⁷⁰Ga in the p3/2–f5/2–p1/2 shell model with a Gaussian force, spin 3

⁷⁰Ga is modelled as three protons and eleven neutrons outside an inert ⁵⁶Ni core, in the finite basis of the orbits 1p3/2, 0f5/2 and 1p1/2 at ε = 0, 0.8 and 1.1 MeV. They interact only through the force v exp(−r₁₂²/(0.8 b)²), for oscillator orbitals of length b, with v = −40, −40, 0 and 0 MeV in triplet-even, singlet-even, triplet-odd and singlet-odd states. Bound E, the lowest of the 84 levels with spin I = 3.

Bounds are rounded outwards (lower ones down, upper ones up). Gaps come from the printed numbers.

Diagonal elements of the interaction V, in MeV:
p3/2–p3/2, J = 0…3: −1.57, −0.97, −0.46, −1.38
p3/2–f5/2, J = 1…4: −1.70, −0.80, −0.52, −0.80 (T = 0) and 0, −0.16, −0.06, −0.63 (T = 1)
p3/2–p1/2, J = 1, 2: −1.65, −1.38 (T = 0) and 0, −0.92 (T = 1)
f5/2–f5/2, J = 0…5: −1.43, −0.97, −0.47, −0.65, −0.20, −1.35
f5/2–p1/2, J = 2, 3: −0.49, −1.12 (T = 0) and −0.57, −0.05 (T = 1)
p1/2–p1/2, J = 0, 1: −0.78, −1.11
Between J = 0 pairs in p3/2, f5/2, p1/2, V ≈ [−1.57, −0.59, −1.11; −0.59, −1.43, −0.42; −1.11, −0.42, −0.78].

Average over all determinants of protons (p3/2)³, neutrons (p3/2)⁴ (f5/2)⁶ (p1/2)¹. Pair counts times means of the unrounded V, isospin 0 then 1, are 7.5·(−1.2597) + 13.5·(−0.6453) for p3/2–p3/2, 9·(−0.8329) + 33·(−0.2884) for p3/2–f5/2, 1.5·(−1.4825) + 5.5·(−0.5760) for p3/2–p1/2, 15·(−0.3750) for f5/2–f5/2 and 6·(−0.2641) for f5/2–p1/2. With Σε = 5.9, this centroid, taken without regard to spin, is −41.87.

H is the sum over 91 pairs of V + (ε₁ + ε₂)/13, whose lowest eigenvalues, with their (J, T), are at least −2.679 (0, 1), −2.442 (1, 0), −2.145 (1, 0), −1.567 (2, 0), −1.554 (3, 0) and −1.550 (2, 1). So E ≥ 91·(−2.679) ≥ −243.79. By Yang's bound one pair state holds at most 14·12/(2·24) = 7/2 pairs, so filling the multiplets gives E ≥ (21/2)·(−2.679) + (21/2)·(−2.442) + (21/2)·(−2.145) + (35/2)·(−1.567) + (49/2)·(−1.554) + (35/2)·(−1.550) ≥ −168.92.

Minimizing ⟨H⟩ over two-body density matrices that obey necessary conditions gives a lower bound. Coupled to good angular momentum, the matrix has 63 entries, with ⟨I²⟩ = 12 (which fixes the spin only on average) and ⟨T²⟩ ≥ 20. D, Q and G require ⟨O†O⟩ ≥ 0 for O = aa, a†a† and a†a, and T1 and T2 require ⟨O†O + OO†⟩ ≥ 0 for a†a†a† and a†a†a, in blocks labelled by the rank and isospin of O. Where a row's optimum clearly violates a block not yet imposed, one is named. The last row gives up isospin averaging, to fix exactly Z = 3 valence protons.
conditions | blocks, largest size | E ≥ | gap | violated eigenvalue | time
D | 10, 5 | −187.11 | 5573% | G(1, 0): −12 | 20 ms
DQ | 20, 5 | −102.72 | 2277% | G(1, 0): −4.0 | 30 ms
DG | 22, 8 | −54.19 | 381% | Q(2, 0): −0.18 | 50 ms
DQG | 32, 8 | −50.21 | 226% | T2(5/2, 1/2): −0.23 | 70 ms
+T1 | 45, 22 | −48.59 | 163% | T2(5/2, 1/2): −0.21 | 0.1 s
+T2 | 60, 66 | −47.08 | 104% | – | 1 s
+sharp Z | 64, 130 | −45.40 | 38% | – | 22 s
From above, diagonalization (216 states, 80 ms) gives −44.43. So −45.40 ≤ E ≤ −44.43 MeV, with the lower bound from the +sharp Z row, whose own certificate isn't printed. Gaps to that upper bound are shares of 2.56 MeV, the trial state's gain below the centroid.

In the trial state, the DQG certificate's squares make up its gap of 5.78 MeV (Q 59%, G 38%, D 3%). Of its 12 G blocks, these matter most. Listed, from unrounded values, are the lowest eigenvalue at the DQ optimum, the MeV lost if the block is dropped, its squares' value in the trial state, and the main transitions in its leading square.
block | eigenvalue | loss | value | transitions
(1, 0) | −4.00 | 7.7 | 1.03 | 41% p3/2→p3/2, 24% p1/2→p3/2, 12% f5/2→f5/2
(3, 0) | −2.52 | 3.5 | 0.43 | 69% f5/2→f5/2, 23% f5/2→p1/2, 5% p1/2→f5/2
(2, 0) | −3.19 | 1.1 | 0.31 | 57% f5/2→p3/2, 17% f5/2→p1/2, 11% p1/2→f5/2
(4, 0) | −1.22 | 0.038 | 0.13 | 97% f5/2→f5/2

The orbits' occupations (uncertified), and the number of pairs in the fullest J = 0 isotriplet:
optimum | p3/2 | f5/2 | p1/2 | pairs
DQ | 4.00 | 8.00 | 2.00 | 26.50
DQG | 5.93 | 5.93 | 2.14 | 2.48
+T1 | 5.43 | 6.08 | 2.49 | 2.53
+T2 | 6.33 | 4.94 | 2.73 | 2.50
diagonalization | 6.57 | 5.06 | 2.38 | 2.17

The lowest level of each of these spins, with the same H, has these two lower bounds and upper bound:
I | DQG | +T2, proton number fixed exactly | E ≤
0 | −50.66 | −44.23 | −43.39
1 | −50.62 | −45.29 | −45.04
2 | −50.46 | −45.52 | −44.70
3 | −50.21 | −45.40 | −44.43
4 | −49.85 | −44.99 | −44.82
5 | −49.39 | −44.08 | −43.32
6 | −48.82 | −42.79 | −41.87
These figures can't order I = 2 or 3 against I = 1. Above the I = 1 level, I = 4 lies at 0.05 to 0.47, I = 0 lies at 0.81 to 1.90 and I = 5 lies at 0.96 to 1.97 MeV, and I = 6 lies above it too. A mixture of the I = 1 and 4 trial states has the same ⟨I²⟩ as I = 3 and an energy of at most −44.91, so no further positivity condition could lift that spin's bound above that energy.